Building the Kantorovich potential of four atoms on 10 sites of a simple cubic lattice

A finite lattice model has four atoms, at most one per site. The sites are A (2,1,0), B (0,0,1), C (2,0,1), D (1,1,1), E (0,0,2), F (1,0,2), G (2,0,2), H (1,1,2), J (0,0,3), K (1,0,3). The soft-core pair energy 200/(1 + r⁶/64) is rounded to w = 197, 178, 141, 100, 68, 46, 22, 16, 9, 5 at squared distances r² = 1, 2, 3, 4, 5, 6, 8, 9, 11, 14. The mean occupations are ρ = A 0.9, B 0.3, C 0.7, D 0.7, E 0.2, F 0.2, G 0.3, H 0.3, J 0.2, K 0.2. A plan is a mixture of configurations (lists of occupied sites) with these means, and V is the least mean repulsion of any plan. No quantum state with these occupations has less.

The pair energies are
   B   C   D   E   F   G   H   J   K
A 46 178 178  16  46  68  68   5   9
B    100 178 197 178  68 141 100  68
C        178  68 178 197 141  22  68
D            141 178 141 197  46  68
E                197 100 178 197 178
F                    197 197 178 197
G                        178  68 178
H                            141 178
J                                197

Given any potential u on the sites, call a configuration's repulsion minus its sum of u its net energy. If c is the lowest of the 210 net energies, averaging gives V ≥ c + Σ u_i ρ_i. Start from the Hartree potential Σ_{j≠i} w_ij ρ_j, rounded: u = A 319, B 407, C 483, D 526, E 418, F 577, G 480, H 532, J 259, K 345. The lowest is ABFG, with c = 603 − 319 − 407 − 577 − 480 = −1180, so V ≥ −1180 + 1738.9 = 558.9.

If every lowest configuration has at most k atoms in a set S, but ρ(S) > k, raising u on S by δ gains δ(ρ(S) − k), until a fuller configuration ties. Each step scans many sets for an S with a large gain. It lists the configurations that are lowest, then one that ties with them soonest and its present net energy.
1. S = ACD has ρ = 2.3 but gets 1 from ABFG. ACEF has 2 there, at 683 − 319 − 483 − 418 − 577 = −1114, so δ = 66. Now u = (385, 407, 549, 592, 418, 577, 480, 532, 259, 345), c = −1246, V ≥ 644.7.
2. S = ACD has ρ = 2.3 but gets at most 2 from ABFG, ACEF. ACDK has 3 there, at 679 − 385 − 549 − 592 − 345 = −1192, so δ = 54. Now u = (439, 407, 603, 646, 418, 577, 480, 532, 259, 345), c = −1354, V ≥ 660.9.
3. S = ABGHJ has ρ = 2 but gets 1 from ACDK, ACEF. ACEH has 2 there, at 649 − 439 − 603 − 418 − 532 = −1343, so δ = 11. Now u = (450, 418, 603, 646, 418, 577, 491, 543, 270, 345), c = −1365, V ≥ 671.9.
4. S = ABCDGH has ρ = 3.2 but gets at most 3 from ACDK, ACEF, ACEH, ACFH. ABCH has 4 there, at 674 − 450 − 418 − 603 − 543 = −1340, so δ = 25. Now u = (475, 443, 628, 671, 418, 577, 516, 568, 270, 345), c = −1440, V ≥ 676.9.
5. S = BDFGJ has ρ = 1.7 but gets at most 1 from ABCH, ACDK, ACEH, ACFH. ACDJ has 2 there, at 607 − 475 − 628 − 671 − 270 = −1437, so δ = 3. Now u = (475, 446, 628, 674, 418, 580, 519, 568, 273, 345), c = −1443, V ≥ 679.
6. S = BEFJK has ρ = 1.1 but gets 1 from ABCH, ACDJ, ACDK, ACFH. BCDK has 2 there, at 660 − 446 − 628 − 674 − 345 = −1433, so δ = 10. Now u = (475, 456, 628, 674, 428, 590, 519, 568, 283, 355), c = −1453, V ≥ 680.
7. S = ABDFG has ρ = 2.4 but gets 2 from ABCH, ACDJ, ACDK, ACFH, BCDK. ADEG has 3 there, at 644 − 475 − 674 − 428 − 519 = −1452, so δ = 1. Now u = (476, 457, 628, 675, 428, 591, 520, 568, 283, 355), c = −1455, V ≥ 680.4.
8. S = ABDF has ρ = 2.1 but gets 2 from ABCH, ACDJ, ACDK, ACFH, ADEG, BCDK. ADFG has 3 there, at 808 − 476 − 675 − 591 − 520 = −1454, so δ = 1. Now u = (477, 458, 628, 676, 428, 592, 520, 568, 283, 355), c = −1457, V ≥ 680.5.

The lowest configurations can now be mixed into ρ, and such a plan attains the bound:
probability | configuration | repulsion | sum of u
0.2 | ABCH | 46 + 178 + 68 + 100 + 141 + 141 = 674 | 2131
0.2 | ACDJ | 178 + 178 + 5 + 178 + 22 + 46 = 607 | 2064
0.2 | ADEG | 178 + 16 + 68 + 141 + 141 + 100 = 644 | 2101
0.1 | ACDK | 178 + 178 + 9 + 178 + 68 + 68 = 679 | 2136
0.1 | ACFH | 178 + 46 + 68 + 178 + 141 + 197 = 808 | 2265
0.1 | ADFG | 178 + 46 + 68 + 178 + 141 + 197 = 808 | 2265
0.1 | BCDK | 100 + 178 + 68 + 178 + 68 + 68 = 660 | 2117
Hence V = 0.2·674 + 0.2·607 + 0.2·644 + 0.1·679 + 0.1·808 + 0.1·808 + 0.1·660 = 680.5, which is 189.21 below the mean field, Σ_{i<j} w_ij ρ_i ρ_j = 869.71. Relative to that 189.21, the gap was 64% initially, 10% after step 2, 1.9% after step 4, 0.26% after step 6 and 0.053% after step 7.